Ising model on the centred rectangular lattice, with J₁, J₃, J₄ and J₅

The infinite centred rectangular lattice consists of the integer points (x, y) with x + y even, with metric R² = x² + 2y². Each site has a spin σ = ±1, and H = Σ J σᵢσⱼ, counting each pair once, with couplings labelled by symmetry class.

class | R² | example | pairs per site
1 | 3 | (0,0) to (1,1) | 2
3 | 8 | (0,0) to (0,2) | 1
4 | 11 | (0,0) to (3,1) | 2
5 | 12 | (0,0) to (2,2) | 2

Bound the ground-state energy per site, E₀, for (J₁, J₃, J₄, J₅) = (3, 1, −1, 1), (−3, 1, 2, −1), (−3, −1, 3, −1), (−3, 1, −2, 3), (3, −1, 1, 3), (3, −1, −1, 1) and (5, 1, 1, 1).

With spatial averages C = ⟨σᵢσⱼ⟩, the energy per site is E = 2J₁C₁ + J₃C₃ + 2J₄C₄ + 2J₅C₅. An inequality that holds in every state of a small cluster can be averaged over all the cluster's symmetry images. That makes it a linear constraint on these moments in any configuration, periodic or not. Below, a, b, c, … are the values on a cluster's sites, in order, and brackets give the classes of their pairs. Each step adds a constraint that the last optimum violates, and minimizes E again. The steps were picked from a wider search, with the final certificate known.

For (3, 1, −1, 1), E = 6C₁ + C₃ − 2C₄ + 2C₅. Term by term, E ≥ −11 at the moments (C₁, C₃, C₄, C₅) = (−1, −1, 1, −1).
On the straight row a (0,0), b (1,1), c (2,2) [ab, bc in class 1; ac in 5], ⟨(a+b+c)²⟩ = 3 + 4C₁ + 2C₅ ≥ 1, as the sum is odd, so L₁ = 1 + 2C₁ + C₅ ≥ 0. It was −2 at the last optimum; now linear programming gives E ≥ −7 at (−1, −1, 1, 1).
On the triangle a (0,0), b (3,1), c (0,2) [ac in 3; ab, bc in 4], (a−b+c)² ≥ 1 gives L₂ = 1 + C₃ − 2C₄ ≥ 0. It was −2; now E ≥ −5 at (−1, −1, 0, 1).
On (1,−1), (0,0), (3,1) [ab in 1; bc in 4; ac in 5], (a+b−c)² ≥ 1 gives L₃ = 1 + C₁ − C₄ − C₅ ≥ 0. It was −1; now E ≥ −13/3 at (−2/3, −1, 0, 1/3).
On (0,0), (1,1), (0,2) [ab, bc in 1; ac in 3], (a+b+c)² ≥ 1 gives L₄ = 1 + 2C₁ + C₃ ≥ 0. It was −4/3; now E ≥ −4 at (−1/2, 0, 1/2, 0).
The certificate is E + 4 = (5/2)L₁ + (3/4)L₂ + (1/2)L₃ + (1/4)L₄, in which no term is negative. From above, a search of periodic cells suggests σ = −1 only where 3x − y ≡ 0, 2 mod 8 (4-site cell). Per cell 6 of 8, 2 of 4, 2 of 8 and 4 of 8 pairs are antiparallel, which matches the optimum, so E₀ = −4.
Relative to the ordering energy (a uniformly random configuration’s energy minus this one’s), 4, the gap went 175%, 75%, 25%, 8.3%, 0, and dropping one constraint reopens it to 125% (L₁), 25% (L₂), 25% (L₃) or 8.3% (L₄). For general couplings the multipliers are (J₁ − J₃ − J₄ + 2J₅)/2 on L₁, (J₃ + 2J₅ − J₁ − 3J₄)/4 on L₂, (J₁ − J₃ − J₄ − 2J₅)/2 on L₃ and (J₁ + 3J₃ + 3J₄ − 2J₅)/4 on L₄. Varying J₅ alone, the proof holds for −1/2 ≤ J₅ ≤ 3/2. Below −1/2 the structure is beaten by σ = −1 only where x ≡ 0 mod 2 (2-site cell), with moments (−1, 1, −1, 1). Above 3/2 it is beaten by σ = −1 only where y ≡ 0, 1 mod 4 (4-site cell), with moments (0, −1, 0, −1).

For (−3, 1, 2, −1), E = −6C₁ + C₃ + 4C₄ − 2C₅. With L₁ to L₄, E ≥ −13 at (1, −1, −1, 1).
On the sites of L₃, (b+c−a)² ≥ 1 gives L₅ = 1 − C₁ + C₄ − C₅ ≥ 0. It was −2; now E ≥ −9 at (1, −1, −1, −1).
On the sites of L₁, (a−b+c)² ≥ 1 gives L₆ = 1 − 2C₁ + C₅ ≥ 0. It was −2; now E ≥ −19/3 at (1/3, −1, −1, −1/3).
On the sites of L₄, (a−b+c)² ≥ 1 gives L₇ = 1 − 2C₁ + C₃ ≥ 0. It was −2/3; now E ≥ −17/3 at (1/3, −1/3, −1, −1/3).
On the sites of L₂, (a+b+c)² ≥ 1 gives L₈ = 1 + C₃ + 2C₄ ≥ 0. It was −4/3; now E ≥ −5 at (1/2, 0, −1/2, 0).
The certificate is E + 5 = 3L₅ + L₆ + (1/2)L₇ + (1/2)L₈. Take σ = −1 only where x − y ≡ 0, 2 mod 8 (4-site cell). Per cell 2 of 8, 2 of 4, 6 of 8 and 4 of 8 pairs are antiparallel, which matches the optimum, so E₀ = −5.
Relative to the ordering energy, 5, the gap went 160%, 80%, 27%, 13%, 0, and dropping one constraint reopens it to 120% (L₅), 40% (L₆), 13% (L₇) or 13% (L₈). For general couplings the multipliers are (J₄ − J₁ − J₃ − 2J₅)/2 on L₅, (J₄ + 2J₅ − J₁ − J₃)/2 on L₆, (3J₃ − J₁ − 3J₄ − 2J₅)/4 on L₇ and (J₁ + J₃ + 3J₄ + 2J₅)/4 on L₈. Varying J₄ alone, the proof holds for 4/3 ≤ J₄ ≤ 8/3. Below 4/3 the structure is beaten by σ = +1 everywhere, with moments (1, 1, 1, 1). Above 8/3 it is beaten by σ = −1 only where x ≡ 0, 1, 2 mod 6 (6-site cell), with moments (1/3, 1, −1, −1/3).

For (−3, −1, 3, −1), E = −6C₁ − C₃ + 6C₄ − 2C₅. With L₁ to L₈, E ≥ −25/3 at (1/3, 1, −1, −1/3).
The certificate is E + 25/3 = (10/3)L₅ + (4/3)L₆ + (1 − C₃) + (8/3)(1 + C₄). Take σ = −1 only where x ≡ 0, 1, 2 mod 6 (6-site cell). Per cell 4 of 12, 0 of 6, 12 of 12 and 8 of 12 pairs are antiparallel, which matches the optimum, so E₀ = −25/3.
Relative to the ordering energy, 25/3, dropping one constraint reopens the gap to 80% (L₅) or 32% (L₆). The simpler choice of σ = −1 only where x − y ≡ 0, 2 mod 8 (4-site cell) has moments (1/2, 0, −1/2, 0), so the certificate's nonzero terms are 1 − C₃ = 1 and 1 + C₄ = 1/2, and it lies 1 + (8/3)·(1/2) = 7/3 above the lower bound.

For (−3, 1, −2, 3), E = −6C₁ + C₃ − 4C₄ + 6C₅. With L₁ to L₈, E ≥ −9 at (0, 1, 1, −1).
On the sites of L₃, (a−b+c)² ≥ 1 gives L₉ = 1 − C₁ − C₄ + C₅ ≥ 0. It was −1; now E ≥ −7 at (0, −1, 0, −1).
The certificate is E + 7 = L₂ + 2L₆ + 2L₉ + 2(1 + C₅). Take σ = −1 only where y ≡ 0, 1 mod 4 (4-site cell). Per cell 4 of 8, 4 of 4, 4 of 8 and 8 of 8 pairs are antiparallel, which matches the optimum, so E₀ = −7.
Relative to the ordering energy, 7, the gap went 29%, 0, and dropping one constraint reopens it to 29% (L₉). Dropping just L₂ or L₆ costs nothing. As C₁ = −(1/2)L₆ + (1/2)(1 + C₅), any configuration within ε of E₀ has −(1/4)ε ≤ C₁ ≤ (1/4)ε.

For (3, −1, 1, 3), E = 6C₁ − C₃ + 2C₄ + 6C₅. With L₁ to L₉, E ≥ −9 at (0, 1, −1, −1).
On the sites of L₃, (a+b+c)² ≥ 1 gives L₁₀ = 1 + C₁ + C₄ + C₅ ≥ 0. It was −1; now E ≥ −7 at (0, 1, 0, −1).
The certificate is E + 7 = 2L₁ + 2L₁₀ + (1 − C₃) + 2(1 + C₅). Take σ = −1 only where x ≡ 0, 1 mod 4 (4-site cell). Per cell 4 of 8, 0 of 4, 4 of 8 and 8 of 8 pairs are antiparallel, which matches the optimum, so E₀ = −7.
Relative to the ordering energy, 7, the gap went 29%, 0, and dropping one constraint reopens it to 57% (L₁) or 29% (L₁₀). As C₄ = −(1/2)L₁ + L₁₀ − (1/2)(1 + C₅), any configuration within ε of E₀ has −(1/4)ε ≤ C₄ ≤ (1/2)ε.

For (3, −1, −1, 1), E = 6C₁ − C₃ − 2C₄ + 2C₅. With L₁ to L₁₀, E ≥ −17/3 at (−1/3, 1, 1, −1/3).
The certificate is E + 17/3 = (8/3)L₁ + (2/3)L₃ + (1 − C₃) + (4/3)(1 − C₄). Take σ = +1 only where x ≡ 0 mod 3 (3-site cell). Per cell 4 of 6, 0 of 3, 0 of 6 and 4 of 6 pairs are antiparallel, which matches the optimum, so E₀ = −17/3.
Relative to the ordering energy, 17/3, dropping one constraint reopens the gap to 94% (L₁) or 24% (L₃). For general couplings the multipliers are (2J₁ + 2J₅)/3 on L₁, (2J₁ − 4J₅)/3 on L₃, −J₃ on (1 − C₃) and (4J₅ − 2J₁ − 6J₄)/3 on (1 − C₄). Varying J₄ alone, the proof holds for J₄ ≤ −1/3. Above −1/3 the structure is beaten by σ = −1 only where x ≡ 0 mod 2 (2-site cell), with moments (−1, 1, −1, 1).

For (5, 1, 1, 1), E = 10C₁ + C₃ + 2C₄ + 2C₅. With L₁ to L₁₀, E ≥ −9 at (−1, 1, −1, 1).
The certificate is E + 9 = 2L₁ + L₄ + 4(1 + C₁) + 2(1 + C₄). Take σ = −1 only where x ≡ 0 mod 2 (2-site cell). Per cell 4 of 4, 0 of 2, 4 of 4 and 0 of 4 pairs are antiparallel, which matches the optimum, so E₀ = −9.
The simpler choice of σ = +1 everywhere has moments (1, 1, 1, 1), so the certificate's nonzero terms are L₁ = 4, L₄ = 4, 1 + C₁ = 2 and 1 + C₄ = 2, and it lies 2·4 + 4 + 4·2 + 2·2 = 24 above the lower bound.

The searches whose results were kept took 0.6 s.